The spinless Salpeter equation for a particle of mass 5 in a power plus a logarithm

In the continuum in three dimensions (ħ = c = 1), H = √(p² + 25) + V(r), with V = r² + ln r. Bound the lowest level E for ℓ = 0, 1 and 2. Gaps are relative to the kinetic energy, without the rest mass.

Bounds are rounded outwards (lower ones down, upper ones up). Gaps and other percentages come from the printed numbers.

Two local substitutes for the root give lower bounds. One is Herbst's inequality, which in the sector ℓ is |p| ≥ C/r with C = 2Γ(ℓ/2 + 1)²/Γ(ℓ/2 + ½)². It's applied after √(p² + 25) ≥ s|p| + 5√(1 − s²) for any s in [0, 1]. The other uses that the square root is operator monotone: for any φ(r), 25 + p² ≥ M = 25 + φ′ + (2ℓ + 2)φ/r − φ², so H ≥ V + √M if M ≥ 0. From above, the root lies below each tangent (25 + p² + μ²)/(2μ), which gives a Schrödinger operator, and Ritz's method can take it exactly in momentum space. All bounds are proved in interval arithmetic. Brackets show the gap to the best bound on the other side.

For ℓ = 0, where the kinetic energy is about 0.834 (uncertified):
- With C = 2/π and s = 0.45, V + 0.45C/r ≥ −0.1781, with its minimum at r ≈ 0.25, and the mass adds about 4.4651, so E ≥ 4.287 (103%).
- φ = 3 gives M = 6/r + 16 and E ≥ 4.811 (40%), tightest at r ≈ 0.41.
- φ = 0.96 + 5.28r e^(−0.5r) gives M = 1.92/r + 24.0784 + 15.84e^(−0.5r) − 12.7776r e^(−0.5r) − 27.8784r²e^(−r) and E ≥ 5.121 (3.3%), tightest at r ≈ 0.22 and 0.67.
- The best φ solves a Klein–Gordon problem: a validated node count shows 25 + p² ≥ max(5.1418 − V, 0)², so E ≥ 5.1418 (0.80%).
- The nonrelativistic tangent μ = 5 adds 5 to the level of p²/10 + V, at most 0.24916, so E ≤ 5.2492 (13%).
- The tangent μ = 5.82 adds about 5.05777 to the level of p²/11.64 + V, at most 0.13150, so E ≤ 5.1893 (5.7%).
- The radial function e^(−3.3r) has ⟨V⟩ ≈ −0.68880 and ⟨p²⟩ = 10.89, so Jensen's inequality would put its kinetic term below 5.99083. Its momentum density, ∝ p²/(p² + 10.89)⁴, gives about 5.88934, so E ≤ 5.2006 (7.1%).
- Polynomials of 4, 6 and 8 terms times e^(−6r) give E ≤ 5.149008, 5.148465 and 5.148458 (1.5 s).
So 5.1418 ≤ E ≤ 5.148458, a gap of 0.80%. The last Ritz step gained 0.11% of that.

For ℓ = 1, where the kinetic energy is about 1.12 (uncertified):
- With C = π/2 and s = 0.52, V + 0.52C/r ≥ 1.187, with its minimum at r ≈ 0.53, and the mass adds about 4.271, so E ≥ 5.45 (60%).
- φ = 3 gives M = 12/r + 16 and E ≥ 5.84 (26%), tightest at r ≈ 0.59.
- φ = 0.85 + 16.6r/(4 + r²) gives M = 3.4/r + 24.2775 + 83/(4 + r²) − 28.22r/(4 + r²) − 308.76r²/(4 + r²)² and E ≥ 6.106 (1.8%), tightest at r ≈ 0.81.
- The best φ gives E ≥ 6.1216 (0.40%).
- The nonrelativistic tangent μ = 5 adds 5 to the level of p²/10 + V, at most 1.27269, so E ≤ 6.2727 (13%).
- The tangent μ = 6.1 adds about 5.09918 to the level of p²/12.2 + V, at most 1.06481, so E ≤ 6.1640 (3.8%).
- The radial function r e^(−3.8r) has ⟨V⟩ ≈ −0.00264 and ⟨p²⟩ = 14.44, so Jensen's inequality would put its kinetic term below 6.28013. Its momentum density, ∝ p⁴/(p² + 14.44)⁶, gives about 6.19269, so E ≤ 6.1901 (6.1%).
- Polynomials of 4, 6 and 8 terms times r e^(−6r) give E ≤ 6.127049, 6.126074 and 6.126056 (1.6 s).
So 6.1216 ≤ E ≤ 6.126056, a gap of 0.40%. The last Ritz step gained 0.40% of that.

For ℓ = 2, where the kinetic energy is about 1.42 (uncertified):
- With C = 8/π and s = 0.58, V + 0.58C/r ≥ 2.241, with its minimum at r ≈ 0.72, and the mass adds about 4.073, so E ≥ 6.31 (43%).
- φ = 4 gives M = 24/r + 9 and E ≥ 6.66 (18%), tightest at r ≈ 0.82.
- φ = 0.6 + 18.1r/(4 + r²) gives M = 3.6/r + 24.64 + 126.7/(4 + r²) − 21.72r/(4 + r²) − 363.81r²/(4 + r²)² and E ≥ 6.883 (2.4%), tightest at r ≈ 0.91.
- The best φ gives E ≥ 6.9137 (0.28%).
- The nonrelativistic tangent μ = 5 adds 5 to the level of p²/10 + V, at most 2.12996, so E ≤ 7.1300 (15%).
- The tangent μ = 6.4 adds about 5.15313 to the level of p²/12.8 + V, at most 1.80353, so E ≤ 6.9567 (3.0%).
- The radial function r² e^(−4.3r) has ⟨V⟩ ≈ 0.47819 and ⟨p²⟩ = 18.49, so Jensen's inequality would put its kinetic term below 6.59470. Its momentum density, ∝ p⁶/(p² + 18.49)⁸, gives about 6.50879, so E ≤ 6.9870 (5.2%).
- Polynomials of 4, 6 and 8 terms times r² e^(−8r) give E ≤ 6.918440, 6.917710 and 6.917683 (1.9 s).
So 6.9137 ≤ E ≤ 6.917683, a gap of 0.28%. The last Ritz step gained 0.68% of that.

The step from ℓ = 0 to ℓ = 1 is therefore between 0.973 and 0.985.